An exciton in a spherical nanocrystal

An electron (1) and a hole (2) have the mass ratio m₂/m₁ = 7. In excitonic units, without image forces, H = −0.4375∇₁² − 0.0625∇₂² − 1/r₁₂, in the continuum ball r < 0.5, with ψ = 0 at its wall. Enclose E, the lowest L = 0 level.

Bounds are rounded outwards (lower ones, floors and orbital energies down, and upper ones and Ritz values up). Gaps and differences come from the printed numbers.

With T₁ and T₂ the kinetic terms, 0.2T₁ + 0.01T₂ − 1/r₁₂ is hydrogen-like with 1/μ = 0.17625, so it's at least −μ/2 ≥ −2.84. The rest, with 0.8T₁ and 0.99T₂, has independent particles. Their orbitals, bounded by local energies and named as in hydrogen, put floors under the first levels. The last column is an estimate from above, from the largest basis below.
level | orbitals | their energies | floor | Ritz value
1 | 1s 1s | 13.81, 2.44 | 13.41 | 15.98
2 | 1s 2s | 13.81, 9.77 | 20.74 | 23.50
3 | 2p 2p | 28.26, 4.99 | 30.41 | 35.74
4 | 1s 3s | 13.81, 21.98 | 32.95 | 36.61
5 | 2p 3p | 28.26, 14.77 | 40.19 | 46.50
Given a floor ρ under level 2, Temple's inequality is E ≥ ⟨H⟩ − variance/(ρ − ⟨H⟩) for ⟨H⟩ < ρ. Lehmann's method optimizes it, and can use any later floor that exceeds the previous level's Ritz value, as at levels 2, 3 and 5.

Let x₁, x₂ and x₁₂ be the distances in units of the radius. Trial functions are (1 − x₁)(1 − x₂) times a polynomial Q in them.
Q = 1 has, in the unit ball, ⟨−½∇₁²⟩ = 5, ⟨−½∇₂²⟩ = 5 and ⟨1/x₁₂⟩ = 25/14. In H these count 3.5, 0.5 and −2 times. So ⟨H⟩ ≈ 17.500 + 2.500 − 3.571, and E ≤ 16.43. With variance 69.49, Temple subtracts 69.49/4.311: E ≥ 0.3, which is weaker than level 1's floor.
Q = 5 + x₁ − x₂ − 2x₁₂ has ⟨−½∇₁²⟩ = 93357/18457, ⟨−½∇₂²⟩ = 97383/18457 and ⟨1/x₁₂⟩ = 38194/18457. So ⟨H⟩ ≈ 17.703 + 2.638 − 4.139, and E ≤ 16.21. With variance 35.53, Temple subtracts 35.53/4.538: E ≥ 8.37, which is weaker than level 1's floor.
Q = 22 + 25x₁ + 14x₂ − 15x₁₂ − 17x₁² − 6x₁x₂ − 22x₂² − 3x₁x₁₂ + 7x₂x₁₂ + 4x₁₂² has ⟨−½∇₁²⟩ ≈ 4.97380, ⟨−½∇₂²⟩ ≈ 5.09641 and ⟨1/x₁₂⟩ ≈ 1.98808. So ⟨H⟩ ≈ 17.4083 + 2.5482 − 3.9762, and E ≤ 15.99. With variance 1.014, Temple subtracts 1.014/4.760: E ≥ 15.76.

All Q up to a given degree, with gaps relative to ⟨1/r₁₂⟩ ≈ 3.97:
degree | functions | level whose floor is used | Lehmann lower | Ritz upper | relative gap | seconds, given the integrals
0 | 1 | 2 | 0 | 16.43 | 4.1 | 0.008
1 | 4 | 2 | 9.5 | 16.17 | 1.7 | 0.01
2 | 10 | 2 | 15.883 | 15.9798 | 0.024 | 0.02
3 | 20 | 3 | 15.9657 | 15.97521 | 0.0024 | 0.02
4 | 35 | 5 | 15.97441 | 15.974689 | 7.0e-5 | 0.02
5 | 56 | 5 | 15.974613 | 15.9746593 | 1.2e-5 | 0.02
7 | 120 | 5 | 15.9746518 | 15.97465673 | 1.2e-6 | 0.03
9 | 220 | 5 | 15.97465579 | 15.97465662 | 2.1e-7 | 0.08
The first of these printed bounds to beat the floor 13.41 is at degree 2.

At degree 5, keeping only some powers of x₁₂, with the best Ritz value standing for E:
powers | functions | Lehmann | Ritz | E − Lehmann | Ritz − E
0 only | 21 | 15.65 | 16.10 | 0.32 | 0.13
0, 2, 4 | 34 | 15.79 | 15.991 | 0.18 | 0.016
0, 1 | 36 | 15.948 | 15.9792 | 0.027 | 0.0045

The best function's kinetic energies are 17.40 and 2.547 (uncertified). First-order theory gives π²/0.5 − 1.78607/0.5 ≈ 16.167, which misses a correlation energy of 0.19. As the radius varies:
radius | lower | upper
0.3 | 48.6905 | 48.6906
0.4 | 26.1876 | 26.1877
0.5 | 15.9746 | 15.9747
0.6 | 10.5359 | 10.5360